Barta's bound for the Heisenberg model on a 14-site fragment of the honeycomb lattice

For 14 spins 1/2, H = Σ Sᵢ·Sⱼ over 16 bonds: 1–2, 1–3, 2–4, 3–5, 4–6, 5–6, 5–7, 6–8, 7–9, 8–10, 9–10, 9–11, 10–12, 11–13, 12–14, 13–14. Bound the lowest energy E with total Sᶻ = 0, and the step from E to the lowest energy with Sᶻ = 1.

Bounds are rounded outwards (lower ones down, upper ones up) unless marked “about”. Errors and the step's range come from the printed bounds.

Rotating the sublattice {1,4,5,8,9,12,13} by π about z (Marshall) makes every exchange element −1/2, so E ≥ min Hψ/ψ for any ψ > 0 on the 3432 configurations with 7 spins down. By Lieb–Mattis the ground state has spin (7 − 7)/2 = 0, so E is its energy. If a counts antiparallel bonds, ψ = 1 has Hψ/ψ = 4 − a. As a is at most 16 and averages 16×2×7×7/(14×13) = 112/13, −12 ≤ E ≤ −4.615.

Take ψ = tᵃ with t = 1.38. Exchanging an antiparallel bond's spins adds −½t^(the change in a) to the diagonal energy. The worst configuration at each a:
a | configurations | down spins of the worst | Hψ/ψ
16 | 2 | {1,4,5,8,9,12,13} | −4 − ½(6t⁻² + 8t⁻³ + 2t⁻⁴) ≥ −7.374
14 | 20 | {2,3,5,8,9,12,13} | −3 − ½(3 + 2t⁻¹ + 4t⁻² + 4t⁻³ + t⁻⁴) ≥ −7.174
13 | 40 | {1,4,5,7,8,12,13} | −2.5 − ½(t³ + 1 + 3t⁻¹ + 6t⁻² + 2t⁻³) ≥ −7.357
12 | 178 | {1,4,6,7,9,12,13} | −2 − ½(2t + 4 + 2t⁻¹ + 4t⁻²) ≥ −7.155
11 | 336 | {1,4,5,6,9,11,12} | −1.5 − ½(t³ + t² + 3 + 4t⁻¹ + 2t⁻²) ≥ −7.241
10 | 548 | {1,3,4,8,9,10,13} | −1 − ½(2t³ + 2t + 2 + 2t⁻¹ + 2t⁻²) ≥ −7.258
9 | 688 | {3,4,5,6,9,11,12} | −0.5 − ½(t³ + 3t² + t + 2 + 2t⁻¹) ≥ −7.086
8 | 626 | {1,3,4,9,10,11,12} | −½(3t³ + 2t² + t + 1 + t⁻²) ≥ −7.300
7 | 480 | {1,4,6,8,9,10,11} | 0.5 − ½(t⁴ + 2t³ + t² + 2 + t⁻²) ≥ −6.157
6 | 340 | {1,2,3,8,9,10,11} | 1 − ½(4t³ + 2t²) ≥ −6.161
5 | 136 | {2,4,5,6,7,9,11} | 1.5 − ½(t⁴ + 2t³ + 2t²) ≥ −4.846
4 | 34 | {1,2,3,5,7,9,11} | 2 − ½(2t⁴ + 2t²) ≥ −3.532
2 | 4 | {1…7} | 3 − ½(2t³) ≥ 0.371
So E ≥ −7.374. Raising t worsens the row a = 8, and lowering it a = 16. Numerically, those values of a hold 1.4% and 12% of the true state's weight.

For comparison, H is the sum of the stars of 2 and 3 bonds around {1,4,5,8,9,12,13}, with the minima −(2 + 2)/4 and −(3 + 2)/4, so E ≥ −5×1 − 2×1.25 = −7.5.

The eigenvector certifies −6.72525 ≤ E ≤ −6.72524. Barta's and Rayleigh's bounds, each optimized, with parameters counted after symmetry and errors relative to that upper end:
  tᵃ (1 parameter): −7.353 (9.3%) and −6.455 (4.0%)
  a factor per bond (5 parameters): −7.241 (7.7%) and −6.521 (3.0%)
  + pairs at distance 2 (11 parameters): −7.097 (5.5%) and −6.614 (1.7%)
  + all pairs (24 parameters, 0.2 s): −6.927 (3.0%) and −6.708 (0.26%)
Rayleigh's best t is about 1.600, and at its unrounded value Barta's bound is about −10.2.

With 6 spins down, such functions give [−6.607, −6.312]. So by them alone the singlet–triplet gap lies between −6.607 + 6.708 = 0.101 and −6.312 + 6.927 = 0.615. That sector's eigenvector certifies [−6.33593, −6.33592], and the two eigenvectors narrow the difference to [0.38931, 0.38933].